Stability against breakup of charges (−1, −1, −2, +3) of masses (1.5, 1.5, 1.5, 1) in a plane

Four point charges move in a continuous plane, with H = Σ pᵢ²/2mᵢ + Σᵢ<ⱼ qᵢqⱼ/rᵢⱼ and ħ = 1. Particles 1 to 4 have charges −1, −1, −2, +3 and masses 1.5, 1.5, 1.5, 1. E is the bottom of the spectrum, at zero total momentum, with identical particles symmetric in space. Labels such as 14 name groups of particles. Is there a bound state, and by how much?

All bounds are rounded outwards (lower ones down, upper ones up), with T and the required −V rounded up. Percentages come from the printed numbers and, except the first trial function's, are rounded down.

By the HVZ theorem the continuum starts at the lowest breakup into two fragments. A trial energy proves binding only against lower bounds on those. A fragment with no attraction counts as 0, and a pair with attraction −g/r and ν = 1/mᵢ + 1/mⱼ has −2g²/ν. Triples are bounded below by a verified local energy (Barta) or by their pairs. Upper bounds come from Gaussians or from their own breakups. Rounded outwards:
14, 24: g = 3, ν = 5/3, energy −10.8
34: g = 6, ν = 5/3, energy −43.2
124: [−18.532, −18.483], at least 71% below its pair 14
134, 234: [−45.917, −45.673], at least 5.7% below its pair 34

The breakups, up to symmetry, are:
fragments | their charges | energy
134 + 2 | 0, −1 | [−45.917, −45.673]
12 + 34 | −2, +1 | −43.2
124 + 3 | +1, −2 | [−18.532, −18.483]
13 + 24 | −3, +2 | −10.8
123 + 4 | −4, +3 | 0
The lowest is 134 + 2.

A first trial function is exp(−Σ aᵢⱼrᵢⱼ²), with a₁₄ = a₂₄ = 0.27, a₃₄ = 20 and the rest zero. Its kinetic energy is Σaν ≈ (2 × 0.27 × 5/3 + 20 × 5/3) ≈ 34.2. Each ⟨1/r⟩ is √(2π/Ω), where Ω is the pair's resistance in a network of conductances aᵢⱼ: Ω₁₂ = 7.407, Ω₁₃ = Ω₂₃ = 3.754, Ω₁₄ = Ω₂₄ = 3.704, Ω₃₄ = 0.05000. The potential energy is 0.9210 + 4 × 1.294 − 6 × 1.302 − 6 × 11.21 ≈ −69.0. The total, about −34.8, is 24% short of −45.917.

Sums of such Gaussians, symmetrized and with every aᵢⱼ locally optimized as a random search adds terms, under a growing cap on their widths, give in ball arithmetic the upper bounds U. Margins are relative, and rounded down.
Gaussians | U | margin below −45.917 | below −45.673 (no proof) | seconds
1 | −35.4 | −23.0% | −22.5% | 0.06
3 | −44.1 | −3.96% | −3.45% | 0.1
8 | −45.6 | −0.691% | −0.160% | 0.4
20 | −45.989 | 0.156% | 0.691% | 1.3
60 | −46.068 | 0.328% | 0.864% | 3.5
200 | −46.075 | 0.344% | 0.880% | 15

U first passes −45.917 with 20 Gaussians. The system is bound, by at least 0.158. A separate splitting of H into triples gives E ≥ −47.25, so the binding energy is at most 1.58.

In the last trial state (⟨1/r⟩ is rounded so as to raise the energy, and ⟨r⟩ is uncertified):
pairs | qᵢqⱼ | ⟨1/r⟩ | ⟨r⟩ | ⟨r⟩ of the pair alone
12 | +1 | 1.5215 | 1.08 | –
13, 23 | +2 | 2.8992 | 0.713 | –
14, 24 | −3 | 3.4182 | 0.705 | 0.278
34 | −6 | 14.126 | 0.143 | 0.139
Its potential energy is thus V ≤ −92.146, and its kinetic energy is found to be T ≤ 1.7257/m₁ + 1.7257/m₂ + 25.520/m₃ + 26.762/m₄. For other masses the same state, best dilated, gives E ≤ −V²/(4T). That proves binding if it's below each breakup whose fragments don't have opposite charges, since a 1/r tail binds any that do. For a fragment of three or more, lighter particles keep the lower bound, and ones f times as heavy at worst multiply it by f. For example:
change | T | E ≤ | those breakups ≥ | verdict
m₁ × 0.97 | 46.112 | −46.03 | −45.92 (1 + 234) | bound
m₁ × 1.03 | 46.043 | −46.10 | −47.30 (134 + 2) | undecided
m₃ × 0.97 | 46.603 | −45.54 | −45.92 (1 + 234) | undecided
m₃ × 1.03 | 45.581 | −46.57 | −47.30 (1 + 234) | undecided
m₄ × 0.97 | 46.904 | −45.25 | −45.92 (1 + 234) | undecided
m₄ × 1.03 | 45.297 | −46.86 | −47.30 (1 + 234) | undecided
m₁ and m₂ × 0.97 | 46.148 | −45.99 | −45.92 (1 + 234) | bound
m₁ and m₂ × 1.03 | 46.010 | −46.13 | −47.30 (1 + 234) | undecided
At the original masses it's enough that −V ≥ 91.994 > √(4 × 46.077 × 45.917). The repulsions add up to at most 13.12 and can only raise thresholds, so they could all be 1.1% stronger.